Temple's bound for Li₃He₃H¹⁵⁺ as a piece of the face-centred cubic lattice

Nuclei 1–7, of charges 1, 2, 2, 2, 3, 3, 3, are fixed at (0,0,0), (0,1,1), (1,0,1), (1,1,0), (1,1,2), (1,2,1) and (2,1,1), in units of 1.5/√2. An electron in ℝ³, at distances r₁, …, r₇ from them, has H = −½Δ − 1/r₁ − 2/r₂ − 2/r₃ − 2/r₄ − 3/r₅ − 3/r₆ − 3/r₇ in atomic units. We enclose its ground energy E from a trial function's mean ⟨H⟩ and variance σ².

Bounds are rounded outwards (lower ones down, upper ones up), and gaps come from the printed numbers. Each basis's ⟨H⟩ and Eckart's numerator are rounded up, and ρ and Eckart's denominator down.

The point group C₃v makes the sites within {2–4} and {5–7} equivalent. The distances, which the sums use unrounded, are
site | to 1 | to 2 | to 3 | to 4 | to 5 | to 6 | to 7 | others' charge/distance, summed | ⟨H⟩ in its 1s orbital
1 | 0 | 1.5 | 1.5 | 1.5 | 2.60 | 2.60 | 2.60 | 7.46 | −7.40
2 | 1.5 | 0 | 1.5 | 1.5 | 1.5 | 1.5 | 2.12 | 8.75 | −10.7
5 | 2.60 | 1.5 | 1.5 | 2.12 | 0 | 1.5 | 1.5 | 7.99 | −12.5

The ground state has no node, so the group leaves it unchanged, and all trial functions below are invariant too. If ρ is at most the next level of that symmetry, then ⟨(H−E)(H−ρ)⟩ ≥ 0, so E ≥ ⟨H⟩ − σ²/(ρ − ⟨H⟩) once ⟨H⟩ < ρ. Birman–Schwinger with N Sturmian shells on each of the 7 sites and a bounded tail certifies these floors under the first three such levels:
N | lowest | second | third | time
2 | −26.9 | −22.3 | −18.1 | 20 ms
4 | −16.1 | −12.7 | −11.1 | 20 ms
6 | −14.1 | −11.8 | −9.35 | 50 ms
8 | −13.7 | −11.6 | −8.98 | 90 ms
12 | −13.6 | −11.5 | −8.86 | 1.0 s
14 | −13.57 | −11.44 | −8.845 | 2.6 s
So take ρ = −11.5.

As a first trial function u, add up
2e^(−2.5rᵢ²) + e^(−15rᵢ²) for i = 2–4;
10e^(−2.5rᵢ²) + 10e^(−15rᵢ²) for i = 5–7.
With T = −½Δ and V = T − H, normalized u has ⟨T⟩ = 4.23, ⟨V⟩ = 17.13, ‖Tu‖² = 63.5, 2⟨Tu,Vu⟩ = 230.3 and ⟨V²⟩ = 358.0. So ⟨H⟩ is in [−12.91, −12.90] and σ² = ‖Hu‖² − ⟨H⟩² ≈ 63.5 − 230.3 + 358.0 − 166.5, from unrounded integrals, is at most 24.7, which gives E ≥ −12.91 − 24.7/1.4 ≥ −30.6.

Now give each site Gaussians with exponents 0.12×2.5ʲ, j = 0–31 for s, 1–10 for p, 1–6 for d and 2–4 for f, and keep their combinations of that symmetry; the interval integrals take 11 s. Temple uses the Ritz vector, and Lehmann's bound is Temple's maximized over the basis, which grows in j or in angular momentum, whichever gives the smaller σ². The split is the percentage of σ² within 0.05 of a site, from 0.05 to 0.5, and beyond 0.5 (uncertified).
basis | size | ⟨H⟩ | σ² ≤ | split | Temple | Lehmann | its gap/(−E)
s, j≤3 | 12 | −12.67 | 14.5 | 30/49/21 | −25.1 | −23.0 | 76%
sp, j≤3 | 27 | −13.12 | 10.9 | 37/51/12 | −19.9 | −17.5 | 32%
spd, j≤3 | 48 | −13.18 | 10.9 | 39/51/10 | −19.7 | −16.7 | 26%
spd, j≤6 | 93 | −13.51 | 10.9 | 86/14/<1 | −19.0 | −15.5 | 15%
spd, j≤10 | 125 | −13.530 | 2.39 | 98/1/1 | −14.71 | −14.11 | 4.3%
spd, j≤15 | 140 | −13.530 | 0.270 | 94/1/5 | −13.67 | −13.64 | 0.81%
spd, j≤20 | 155 | −13.5301 | 0.0439 | 60/6/34 | −13.552 | −13.550 | 0.15%
spd, j≤25 | 170 | −13.53019 | 0.0211 | 18/12/70 | −13.5406 | −13.5383 | 0.060%
spdf, j≤25 | 200 | −13.53107 | 0.00335 | 78/3/19 | −13.5328 | −13.5327 | 0.012%
spdf, j≤31 | 218 | −13.531071 | 0.000945 | 23/12/65 | −13.53154 | −13.53148 | 0.0030%
In the last row Temple's bound is 0.000945/2.03 ≈ 0.00047 under ⟨H⟩, and beats the Sturmian floor −13.57.

Raising the top exponent from 1144 to 111759 divides σ² by 8.9 and lifts Temple's bound by 1.0, while the unrounded ⟨H⟩ moves by 8×10⁻⁵. A missing cusp costs variance in proportion to (charge × ψ)² at the site. The best ψ has |ψ| = 0.010 at {1}, |ψ| = 0.24 at {2–4} and |ψ| = 1.3 at {5–7}, which, counting every site, predicts shares of <1%, 1% and 99%; within 0.05 of the sites, the row spd, j≤10 has <1%, 1% and 99%. In the row spd, j≤6, Lehmann's vector cuts Temple's error, measured from −13.531071, 2.8-fold although only 64% of it is the wanted state; 34% is the last row's second Ritz state, at −11.4.

Leaving out some of the 218 functions moves the two unrounded bounds as follows:
left out | ⟨H⟩ rises by | Lehmann falls by
j>10 | 7.9×10⁻⁵ | 0.55
exponents up to 0.3 | 7.6×10⁻⁶ | 5.0×10⁻⁵
p | 0.017 | 0.14
d | 0.012 | 0.051
f | 0.00087 | 0.0056
those on {1} | 4.3×10⁻⁶ | 5.6×10⁻⁵
those on {2–4} | 0.016 | 0.012
those on {5–7} | 0.56 | 0.50

The second level's floor from N = 2, −22.3, is under E itself and can't serve as ρ. With ρ = −12.7 from N = 4, Temple's last gap would be 0.0011 in place of 0.00047. Ignoring symmetry, ρ couldn't exceed the first excited level, about −12.30 (uncertified), which would widen the gap at least 1.6-fold. Lehmann's method with two levels under ρ = −8.85 gives E ≥ −13.53125. Its floor for the second level of this symmetry, with the second Ritz value, puts that level in [−11.41141, −11.41082], which is [2.11966, 2.12043] above E. By Eckart's inequality, at most (⟨H⟩ − E)/(ρ − E) ≤ 0.00018/2.03 ≤ 8.9×10⁻⁵ of the last Ritz vector's squared norm lies outside the true state. Altogether −13.53125 ≤ E ≤ −13.531071.